Is there a gap in a qutrit chain with the move 01 ↔ 22?

Each site of an infinite chain has the states |0⟩, |1⟩, |2⟩, and H = Σhᵢ, where hᵢ acts on 2 consecutive sites as P₁ + P₂, with orthogonal projectors on
P₁: 2|01⟩ − |22⟩
P₂: the span of |00⟩, |02⟩, |12⟩
Bound Δ, the infimum of the positive spectrum over all finite defects and domain walls between zero-energy states.

All bounds are rounded outwards (lower ones down, upper ones up). The percentage width comes from the printed bounds, as does the percentage after “at least”, which is rounded down.

The moves conserve the count 2N(1) + N(2). Up to period 3, the repeating pattern on which no term acts is 1.

Upper bounds. H maps a finite defect in such patterns only to other shapes and positions of it, and any positive level among these is at least Δ. A search of thousands of defects for low levels gave these examples:
- …111 000 111… and …111 0022 111… form a closed class, which stays in place. On it 5H = [[14,−2], [−2,11]]. Here the lowest level is 2.
- …111 2 111… cannot move. On it H = 1.
- …111 0 111… and …111 22 111… form a closed class, which stays in place. On it 5H = [[4,−2], [−2,6]]. Here the lowest level is (5 − √5)/5 ≤ 0.552787.

On 3 sites, h₁+h₂ splits the strings on which it acts into connected classes:
000 (and 1 more with this spectrum): 2
001 022: [[9,−2], [−2,6]]/5, eigenvalues 1, 2
010 220 (and 1 more with this spectrum): [[4,−2], [−2,1]]/5, eigenvalues 0, 1
012 201 222: [[9,0,−2], [0,4,−2], [−2,−2,2]]/5, characteristic polynomial (x − 1)(25x² − 50x + 4), eigenvalues (5 − √21)/5, 1, (5 + √21)/5
020 (and 9 more with this spectrum): 1
101 122: [[4,−2], [−2,6]]/5, characteristic polynomial 5x² − 10x + 4, eigenvalues (5 − √5)/5, (5 + √5)/5

A short certificate, checked exactly, is M = 0.09{h₁,h₂} + 0.47{h₂,h₃} + 0.44{h₃,h₄} + 0.7{h₁,h₃} + 0.3{h₂,h₄} + {h₁,h₄} + ΣᵢΣ_P aᵢ(P) Pᵢ ≥ 0, where h = ΣP:
projector | a₁, a₂, a₃, a₄ | 1 − Σa
P₁ | 0.33, 0.17, 0.14, 0.13 | 0.23
P₂ | 0.01, 0.43, 0.3, 0.03 | 0.23
The anticommutators have total weight 1 at each distance up to 3, as in H², and farther terms commute and have products ≥ 0. So the translates of M add up to at most H² − 0.23H, and Δ ≥ 0.23.

Lower bounds. Let εₘ be the least nonzero level of m consecutive terms with open ends. Terms more than 1 apart commute, so their products are ≥ 0, and ‖h‖ ≤ 1. Squaring the block and adding its translates, as Knabe did, then gives Δ ≥ (mεₘ − 1)/(m − 1), which no length below makes positive. More flexibly, a semidefinite program makes Σᵢⱼhᵢhⱼ/(m − |i − j|) − γΣhᵢ/m + Y⊗1 − 1⊗Y ≥ 0 on the block, where Y acts on the excited states of m − 1 terms, within each class of strings that they connect. Over all translates Y cancels and only distant products are missing, so H² ≥ γH and Δ ≥ γ.
m | largest matrix | εₘ ≥ | in the class of | unknowns in Y | γ | seconds
2 | 3 | 0.0834 | 012 | 4 | fails (≈ −0.39) | 0.01
3 | 5 | 0.0834 | 0120 | 26 | 0.411 | 0.1
4 | 8 | 0.0834 | 01210 | 109 | 0.515 | 0.3
5 | 13 | 0.0834 | 012110 | 399 | 0.552786 | 1
6 | 21 | 0.0834 | 0121110 | – | not run | 0.2

What mattered at m = 5. Each version of that inequality is limited by a worst block state (uncertified), whose products at distance 0, 1, … add up to about the best γ, in units of its energy. With Y = 0 it has 50, 50, ≈0, ≈0, ≈0% of its energy on successive terms (averaged over degenerate states), whereas Y forces equal shares.
version | % of its energy in the leading parts of h | products by distance | γ
Y = 0 | P₁: 52, P₂: 48 | 1.000, −1.146, ≈0, ≈0, ≈0 | none
no products beyond distance 1 | P₂: 60, P₁: 40 | 1.000, −0.676 | 0.323
full | P₁: 50, P₂: 50 | 1.000, −0.447, ≈0, ≈0, ≈0 | 0.552786

So 0.552786 ≤ Δ ≤ 0.552787, a width of under 0.001% of the upper bound. The level ε₆ ≤ 0.0835, with 50, 50, ≈0, ≈0, ≈0, ≈0% of its energy on successive terms (averaged over its degenerate states), lies at least 84% below Δ: the ends put it inside the bulk gap.